Barta and Temple with polynomials for a Coulomb-plus-linear potential in a ball

(a) A particle in the unit ball, with ψ = 0 on the boundary, has H = −∇² + V with V = −1/r − 2r (ħ²/2m = 1). E₀ is its lowest energy with angular momentum ℓ = 1. Enclose E₀.
(b) As in (a), with V = −6/r − 2r.

Bounds are rounded outwards (lower ones down, upper ones up), the second level without V is rounded down, and energy variances are rounded up. Gaps and percentages come from the rounded numbers as printed.

(a) Writing ψ = rYf(r), with Y a spherical harmonic, makes f a radial function in 5 dimensions, with ∇²f = f″ + 4f′/r and weight r⁴.

If f > 0 inside, Barta's inequality gives E₀ ≥ inf U, where U = Hf/f.

For f = (1 − r)(1 − r/2) = 1 − 3r/2 + r²/2, Hf = 5/r − 7/2 − 5r/2 + 3r² − r³, and
  r(2 − r)(1 − r)(U − 89/6) = 10 − 110r/3 + 79r²/2 − 53r³/6 − 2r⁴ = (r − 2/3)²[(1 − r)(27/2 + 2r) + 23/8] + (625/72)(r − 14/25)² ≥ 0
so E₀ ≥ 89/6 > 14.833.

For f = (1 − r)(1 − r²/2) = 1 − r − r²/2 + r³/2, Hf = 3/r + 6 − 21r/2 + 3r²/2 + r³ − r⁴, and
  r(2 − r²)(U − 129/8) = 6 − 57r/4 − 3r² + 129r³/8 + 2r⁴ = (r − 7/12)²(845/48 + 443r/24 + 2r²) + 67/6912 + 25r/3456 + r²/4 ≥ 0
so E₀ ≥ 129/8 = 16.125.

Without V the second level of this sector is j² > 59, with j the second zero of the Bessel function of order 3/2. As for hydrogen, −(1/25)∇² − 1/r ≥ −(1/4)²/(1/25) = −25/16, which leaves 24/25 of the kinetic energy. As
  V + 1/r + 2 = 2 − 2r = 2(1 − r) ≥ 0
H's second level is E₁ ≥ 1416/25 − 25/16 − 2 > 53 = ρ. If E₁ ≥ ρ, then (H − E₀)(H − ρ) ≥ 0, so a state of mean energy η < ρ and variance σ² gives Temple's bounds η − σ²/(ρ − η) ≤ E₀ ≤ η.

For f = 1 − 3r/4 − r² + 3r³/4, (H − 17)f = 2/r − 25/4 − 7r/4 + 71r²/4 − 43r³/4 − 3r⁴/2. Averaging over the normalized measure, ⟨rⁿ⟩ = 5/(n + 5). Then
  ‖f‖² = ⟨1 − 3r/2 − 23r²/16 + 3r³ − r⁴/8 − 3r⁵/2 + 9r⁶/16⟩ = 1 − 5/4 − 115/112 + 15/8 − 5/72 − 3/4 + 45/176 = 191/5544
  (f, (H − 17)f) = ⟨2/r − 31/4 + 15r/16 + 429r²/16 − 27r³ − 25r⁴/2 + 403r⁵/16 − 105r⁶/16 − 9r⁷/8⟩ = 5/2 − 31/4 + 25/32 + 2145/112 − 135/8 − 125/18 + 403/32 − 525/176 − 15/32 = 125/22176
  ‖(H − 17)f‖² = ⟨4/r² − 25/r + 513/16 + 743r/8 − 4189r²/16 + 265r³/4 + 5943r⁴/16 − 3011r⁵/8 + 997r⁶/16 + 129r⁷/4 + 9r⁸/4⟩ = 20/3 − 125/4 + 513/16 + 3715/48 − 20945/112 + 1325/32 + 9905/48 − 3011/16 + 4985/176 + 215/16 + 45/52 = 6317/96096
so η = 17 + (125/22176)/(191/5544) = 13113/764 and σ² = (6317/96096)/(191/5544) − (125/764)² < 1.89. Thus E₀ ≥ 13113/764 − 1.89/(53 − 13113/764) > 17.110.

So 17.110 ≤ E₀ ≤ 17.164, a gap of 0.27% of the kinetic energy (20.2). Numerically (uncertified) E₀ ≈ 17.1534. On the same scale the lower bounds 14.833, 16.125 and 17.110 miss it by 11%, 5.1% and 0.21%, and the upper by 0.052%.

(b) For f = (1 − r)(1 − 2r/3) = 1 − 5r/3 + 2r²/3, Hf = 2/(3r) + 10/3 − 6r + 10r²/3 − 4r³/3, and
  r(3 − 2r)(U − 83/12) = 2 − 35r/4 + 47r²/6 + 4r³ = (r − 5/12)²(88/9 + 4r) + (25/18)(r − 7/15)² ≥ 0
so E₀ ≥ 83/12 > 6.9166.

For f = (1 − r)(1 − 3r/4 + r²/16) = 1 − 7r/4 + 13r²/16 − r³/16, Hf = 1/r + 19/8 − 23r/4 + 31r²/8 − 13r³/8 + r⁴/8, and
  r(16 − 12r + r²)(U − 141/20) = 16 − 294r/5 + 233r²/5 + 339r³/20 − 2r⁴ = (r − 1/2)²[r(299/20 − 2r) + 1241/20] + (39/80)(1 − r) ≥ 0
so E₀ ≥ 141/20 = 7.05.

As for hydrogen, −(1/4)∇² − 6/r ≥ −(3/2)²/(1/4) = −9, which leaves 3/4 of the kinetic energy. As
  V + 6/r + 2 = 2 − 2r = 2(1 − r) ≥ 0
H's second level is E₁ ≥ 177/4 − 9 − 2 > 33 = ρ.

For f = 1 − 5r/3 + 2r²/3, (H − 8)f = 2/(3r) − 14/3 + 22r/3 − 2r² − 4r³/3. Averaging over the normalized measure, ⟨rⁿ⟩ = 5/(n + 5). Then
  ‖f‖² = ⟨1 − 10r/3 + 37r²/9 − 20r³/9 + 4r⁴/9⟩ = 1 − 25/9 + 185/63 − 25/18 + 20/81 = 19/1134
  (f, (H − 8)f) = ⟨2/(3r) − 52/9 + 140r/9 − 52r²/3 + 62r³/9 + 8r⁴/9 − 8r⁵/9⟩ = 5/6 − 52/9 + 350/27 − 260/21 + 155/36 + 40/81 − 4/9 = −17/2268
  ‖(H − 8)f‖² = ⟨4/(9r²) − 56/(9r) + 284/9 − 640r/9 + 212r²/3 − 152r³/9 − 140r⁴/9 + 16r⁵/3 + 16r⁶/9⟩ = 20/27 − 70/9 + 284/9 − 1600/27 + 1060/21 − 95/9 − 700/81 + 8/3 + 80/99 = 79/6237
so η = 8 + (−17/2268)/(19/1134) = 287/38 and σ² = (79/6237)/(19/1134) − (17/38)² < 0.556. Thus E₀ ≥ 287/38 − 0.556/(33 − 287/38) > 7.5307.

So 7.5307 ≤ E₀ ≤ 7.5527, a gap of 0.11% of the kinetic energy (20.6). Numerically (uncertified) E₀ ≈ 7.54284. On the same scale the lower bounds 6.9166, 7.0500 and 7.5307 miss it by 3.0%, 2.4% and 0.059%, and the upper by 0.048%.